Confinement by zero-point motion across flat valleys

(a) A particle in four dimensions has H = −∇² + V with V = x²y²/2 + x²z²/2 + y²z²/2 + y²u²/2 + 18z²u² (ħ²/2m = 1). E₀ is its lowest energy. V vanishes along every axis. Show that the spectrum is discrete all the same, and enclose E₀.
(b) As in (a), with V = x²y²/2 + x²z²/2 + 18y²z² + y²u²/2 + 18z²u².

Bounds are rounded outwards (lower ones down, upper ones up), and the constant 1.018 is rounded down. Percentage gaps come from the rounded numbers as printed.

(a) Split each term 2kx²y² of V into equal halves. One borrows a share s of y's kinetic energy, with −s∂²/∂y² + kx²y² ≥ √(sk)|x|, and the other borrows likewise from x. What is left separates, and −μ∂²/∂x² + g|x| ≥ 1.018(μg²)^(1/3) by the first zero of Ai′. That operator has a discrete spectrum, so H has too.

Let x lend 1/4, y lend 9/64, z lend 9/64 and u lend 1/4 to each term that contains it. Then
  x: μ = 1 − 2(1/4) = 1/2, g = √((9/64)·(1/4)) + √((9/64)·(1/4)) = 3/16 + 3/16 = 3/8, μg² = 9/128
  y: μ = 1 − 3(9/64) = 37/64, g = √((1/4)·(1/4)) + √((9/64)·(1/4)) + √((1/4)·(1/4)) = 1/4 + 3/16 + 1/4 = 11/16, μg² = 4477/16384
  z: μ = 1 − 3(9/64) = 37/64, g = √((1/4)·(1/4)) + √((9/64)·(1/4)) + √((1/4)·9) = 1/4 + 3/16 + 3/2 = 31/16, μg² = 35557/16384
  u: μ = 1 − 2(1/4) = 1/2, g = √((9/64)·(1/4)) + √((9/64)·9) = 3/16 + 9/8 = 21/16, μg² = 441/512
so E₀ ≥ 1.018[(9/128)^(1/3) + (4477/16384)^(1/3) + (35557/16384)^(1/3) + (441/512)^(1/3)] > 3.36.

Upper bound. Let ψ² be Gaussian with variances (α, β, δ, ε) and mean 0, so that its kinetic energy is 1/(4α) + 1/(4β) + 1/(4δ) + 1/(4ε). Here ⟨V⟩ = αβ/2 + αδ/2 + βδ/2 + βε/2 + 18δε. With α = 1, β = 1/2, δ = 1/4 and ε = 1/4, E₀ ≤ (1/4 + 1/2 + 1 + 1) + (1/4 + 1/8 + 1/16 + 1/16 + 9/8) = 35/8 < 4.38.

So 3.36 ≤ E₀ ≤ 4.38, a gap of 23% of the upper bound.

(b) Let x lend 4/25, y lend 4/25, z lend 4/25 and u lend 1/4 to each term that contains it. Then
  x: μ = 1 − 2(4/25) = 17/25, g = √((4/25)·(1/4)) + √((4/25)·(1/4)) = 1/5 + 1/5 = 2/5, μg² = 68/625
  y: μ = 1 − 3(4/25) = 13/25, g = √((4/25)·(1/4)) + √((4/25)·9) + √((1/4)·(1/4)) = 1/5 + 6/5 + 1/4 = 33/20, μg² = 14157/10000
  z: μ = 1 − 3(4/25) = 13/25, g = √((4/25)·(1/4)) + √((4/25)·9) + √((1/4)·9) = 1/5 + 6/5 + 3/2 = 29/10, μg² = 10933/2500
  u: μ = 1 − 2(1/4) = 1/2, g = √((4/25)·(1/4)) + √((4/25)·9) = 1/5 + 6/5 = 7/5, μg² = 49/50
so E₀ ≥ 1.018[(68/625)^(1/3) + (14157/10000)^(1/3) + (10933/2500)^(1/3) + (49/50)^(1/3)] > 4.30.

Upper bound. Here ⟨V⟩ = αβ/2 + αδ/2 + 18βδ + βε/2 + 18δε. With α = 7/6, β = 1/4, δ = 1/6 and ε = 1/4, E₀ ≤ (3/14 + 1 + 3/2 + 1) + (7/48 + 7/72 + 3/4 + 1/32 + 3/4) = 11065/2016 < 5.49.

So 4.30 ≤ E₀ ≤ 5.49, a gap of 22% of the upper bound.